Inner projections for two electrons on a 4-sphere

Two electrons on the surface of a 4-sphere in ℝ⁵ have H = −½(∇₁² + ∇₂²) + V, with V = 3/r along the chord r, for unit radius. For a radius of 3 bohr the energy is E/9 hartree. E is the second level of symmetry ¹P°, whose states are functions of r times z₁ + z₂.

Bounds are rounded outwards (lower ones down, upper ones up). Gaps come from the printed numbers.

Write the state as f(r) times the free state with orbital momenta 0 and 1. On f, H = 2 + K + V, and means ⟨…⟩ have the weight r³(4 − r²)² on [0, 2]. Here Krᵏ = ¼k(k + 8) rᵏ − k(k + 2) rᵏ⁻², so Kr = −3/r + (9/4)r and Kr² = −8 + 5r². Its levels are 0, 5, 12, 21, … ⟨Krᵏ⟩ = 0 and ⟨r⟩ = 128/105 give ⟨r⁻¹⟩ = 32/35, ⟨r²⟩ = 8/5, ⟨r³⟩ = 512/231, ⟨r⁴⟩ = 16/5 and ⟨r⁵⟩ = 2048/429.

Schwarz's inequality gives V ≥ |g⟩⟨g|/⟨g²/V⟩ for any g. Choosing g = (K − ε)f makes this weaker repulsion solvable: it lifts as many of K's levels above ε as the quadratic form G = ⟨fg⟩ + ⟨g²/V⟩ has negative directions. Try f = 1 − (5/8)r², with Kf = 5 − (25/8)r² and 1/V = r/3:
⟨f²⟩ = ⟨1 − (5/4)r² + (25/64)r⁴⟩ = 1 − 2 + 5/4 = 1/4
⟨rf²⟩ = ⟨r − (5/4)r³ + (25/64)r⁵⟩ = 128/105 − 640/231 + 800/429 = 224/715.
So G = (224/2145)(ε − 5)² − (1/4)(ε − 5), negative from 5.000 to 7.394. Hence E − 2 ≥ 7.393.

At ε = 7.91, one of two levels must be lifted:
f = 1 + 2.47r − 2.4r²
g = −7.41/r + 11.29 − 13.9802r + 6.984r²
⟨fg⟩ ≈ −3.61965
⟨g²/V⟩ ≈ 3.61887.
G ≈ −0.00078 < 0, so E − 2 ≥ 7.91. Bazley's projection on 2, 3, 4, 8 and 16 of K's eigenfunctions gives 7.679, 7.880, 7.925, 7.9566 and 7.96160.

Building f from the first n of 1, r, r², …, with Rayleigh–Ritz in the same, encloses E − 2. Gaps are relative to V's shift of this level, about 2.96.
n | lower | upper | gap | time
3 | 7.910 | 7.980 | 2.4% | 10 ms
4 | 7.9624545 | 7.9624623 | 0.00026% | 10 ms
6 | 7.96246119355 | 7.96246119438 | 2.8×10⁻⁸% | 20 ms
So 9.96246119355 ≤ E ≤ 9.96246119438.